Densest packings on the square lattice that avoid given separations

The infinite square lattice consists of the integer points (x, y), with metric R² = x² + y². Each site has an occupation n = 0 or 1. Pairs fall into symmetry classes, and no two particles may form a pair of an excluded class.

class | R² | example | pairs per site
1 | 1 | (0,0) to (1,0) | 2
3 | 4 | (0,0) to (2,0) | 2
4 | 5 | (0,0) to (2,1) | 4
5 | 8 | (0,0) to (2,2) | 2
7 | 10 | (0,0) to (3,1) | 4
9 | 16 | (−3,0) to (1,0) | 2

Bound the greatest density θ of this hard-core gas, over all configurations, when the excluded classes are {1, 3, 4, 5}, {1, 3, 4, 5, 7} or {1, 3, 4, 5, 7, 9}.

An inequality that holds in every state of a small cluster can be averaged over all the cluster's symmetry images. That makes it a linear constraint on θ = ⟨n⟩ in any configuration, periodic or not. Below, a, b, c, … are the values on a cluster's sites, in order, and brackets give the classes of their pairs.

Excluding {1, 3, 4, 5}.
On the pair a (0,0), b (1,0) [excluded], ⟨(1−a)(1−b)⟩ = 1 − 2θ ≥ 0. Hence θ ≤ 1/2.
On the straight row a (0,0), b (1,0), c (2,0) [all pairs excluded], only one particle fits, so 1 − 3θ ≥ 0. Hence θ ≤ 1/3.
On a (0,0), b (1,0), c (2,0), d (0,1), e (1,1), f (2,1), g (0,2), k (1,2), l (2,2), add these lines, whose means follow the arrows:
  e − (a + b + c + d + f + g + k + l) → −7θ
  bd + bf + dk + fk − (ae + ce + eg + el) → 0, in a further class 2, with R² = 2
Over 18 allowed states the least sum is −1, so 1 − 7θ ≥ 0. Hence θ ≤ 1/7.
With particles only where 4x − y ≡ 0, 3 mod 14 (14-site cell), θ = 1/7 is attained.

Excluding {1, 3, 4, 5, 7}.
On a (0,−1), b (1,−1), c (2,−1), d (−1,0), e (0,0), f (1,0), g (2,0), k (−1,1), l (0,1), m (1,1), o (2,1), p (3,1), r (−1,2), s (0,2), t (1,2), u (2,2), v (1,3), add:
  6u − (b + c + f + k + l + m + r) − 2(a + d + e + g + o + s + t) → −15θ
  2(ad + ot) + af + be + bg + dl + ek + em + fo + gm + ks + lt + ms − 4(pu + uv) − 7mu → 0, in class 2
  2(as + dg) + bt + ko − 3(cu + ru) → 0, in a further class 6, with R² = 9
  cs + gr − (au + du) → 0, in a further class 8, with R² = 13
Over 84 allowed states the least sum is −2, so 2 − 15θ ≥ 0. Hence θ ≤ 2/15.
With particles only where 4x − y ≡ 0, 3 mod 15 (15-site cell), θ = 2/15 is attained.

Excluding {1, 3, 4, 5, 7, 9}. The bound θ ≤ 2/15 still holds.
With the same packing, θ = 2/15 is attained.

excluded classes | sites in the largest cluster that the bound uses | upper bound | packing's density | gap relative to that density
{1, 3, 4, 5} | 9 | 1/7 | 1/7 | 0
{1, 3, 4, 5, 7} | 17 | 2/15 | 2/15 | 0
{1, 3, 4, 5, 7, 9} | 17 | 2/15 | 2/15 | 0